Anticommutation bounds for Ising bonds with mixed axes in a field on an 11-site fragment of the triangular lattice

With Pauli matrices X, Y, Z on 11 sites, H is the sum of
−3XᵢXⱼ on i–j = 3–9, 4–5, 5–6, 7–10
−2ZᵢZⱼ on i–j = 1–2, 1–5, 2–5
−YᵢYⱼ on i–j = 1–4, 2–6, 3–4, 3–8, 4–9, 6–7, 6–10, 7–11, 8–9, 10–11
−Zᵢ on every site
Bound its lowest eigenvalue E₀.

Bounds, including those on the stars' eigenvalues, are rounded outwards (lower ones down, upper ones up). Percentages come from the printed bounds.

The 28 terms alone give E₀ ≥ −4×3 − 3×2 − 21×1 = −39. If strings P anticommute in pairs, (Σ cP)² = Σ c². Split H into such groups, and add up their minima:
  −3X₃X₉ − Y₃Y₄ − Z₃ ≥ −√11
  −3X₄X₅ − 2Z₁Z₅ − Y₁Y₄ ≥ −√14
  −3X₅X₆ − 2Z₂Z₅ − Y₂Y₆ ≥ −√14
  −3X₇X₁₀ − Y₁₀Y₁₁ − Z₁₀ ≥ −√11
  −Y₃Y₈ − Z₈ ≥ −√2
  −Y₄Y₉ − Z₄ ≥ −√2
  −Y₆Y₇ − Z₇ ≥ −√2
  −Y₆Y₁₀ − Z₆ ≥ −√2
  −Y₇Y₁₁ − Z₁₁ ≥ −√2
  −Y₈Y₉ − Z₉ ≥ −√2
  the 4 terms left, one by one, ≥ −5
So E₀ ≥ −2×√11 − 2×√14 − 2 − 6×√2 − 3×1 ≥ −27.602.

Halving some terms between two groups does better:
  −1.5X₃X₉ − Y₃Y₄ − Z₃ ≥ −√4.25
  −1.5X₃X₉ − Y₈Y₉ − Z₉ ≥ −√4.25
  −1.5X₄X₅ − 2Z₁Z₅ − 0.5Y₁Y₄ ≥ −√6.5
  −1.5X₄X₅ − Y₄Y₉ − Z₄ ≥ −√4.25
  −1.5X₅X₆ − 2Z₂Z₅ − 0.5Y₂Y₆ ≥ −√6.5
  −1.5X₅X₆ − Y₆Y₁₀ − Z₆ ≥ −√4.25
  −1.5X₇X₁₀ − Y₆Y₇ − Z₇ ≥ −√4.25
  −1.5X₇X₁₀ − Y₁₀Y₁₁ − Z₁₀ ≥ −√4.25
  −2Z₁Z₂ − 0.5Y₁Y₄ ≥ −√4.25
  −0.5Y₂Y₆ − Z₂ ≥ −√1.25
  −Y₃Y₈ − Z₈ ≥ −√2
  −Y₇Y₁₁ − Z₁₁ ≥ −√2
  −Z₁ ≥ −1
  −Z₅ ≥ −1
So E₀ ≥ −7×√4.25 − 2×√6.5 − √1.25 − 2×√2 − 2×1 ≥ −25.477.

Or split H into stars, each with the field on a site and half of each of its bonds. Their lowest eigenvalues are at least −3.042 for {1,2}, −2.062 for {3,7,9,10}, −2.346 for {4,6}, −4.243 for {5} and −1.415 for {8,11}, so E₀ ≥ −26.097.

From above, take a stabilizer state with Z₁ = Z₂ = Z₄ = Z₅ = Z₆ = Z₈ = Z₁₁ = X₃X₉ = X₇X₁₀ = +1. Then Z₁Z₂ = Z₁·Z₂ = +1, Z₁Z₅ = Z₁·Z₅ = +1 and Z₂Z₅ = Z₂·Z₅ = +1. The other 16 terms average 0, as each anticommutes with one of these (X₄X₅ with Z₄, X₅X₆ with Z₅, Y₁Y₄ with Z₁, Y₂Y₆ with Z₂, Y₃Y₄ with Z₄, Y₃Y₈ with Z₈, Y₄Y₉ with Z₄, Y₆Y₇ with Z₆, …). So E₀ ≤ −2×3 − 3×2 − 7×1 = −19.

A Lanczos vector on 2048 states certifies E₀ ≤ −23.07745. Relative to that upper bound, the groups are 10% off, the stars 13% and the stabilizer state 18%. A moment bound minimizes ⟨H⟩ requiring only ⟨O†O⟩ ≥ 0, for O in the span of 1 and:
  the 33 single Paulis (68 moments after symmetry): E₀ ≥ −29.134, 26% off
  the 28 terms, knowing only which anticommute (Lovász): E₀ ≥ −25.074, 8.7% off
  the terms, with their true products (113 moments): E₀ ≥ −25.046, 8.5% off
  + all strings on a site or bond (840 moments, 0.9 s): E₀ ≥ −23.175, 0.42% off
  + products of touching terms (1024 moments, 1 s): E₀ ≥ −23.125, 0.21% off
  + products of any two terms (3376 moments, 71 s): E₀ ≥ −23.07833, 0.0038% off

Uncertified means of each type of term:
term | Lovász | last relaxation | a ground state
XX | 0.649 | 0.614 | 0.614
ZZ | 0.838 | 0.847 | 0.848
YY | 0.484 | 0.452 | 0.451
Z | 0.675 | 0.555 | 0.555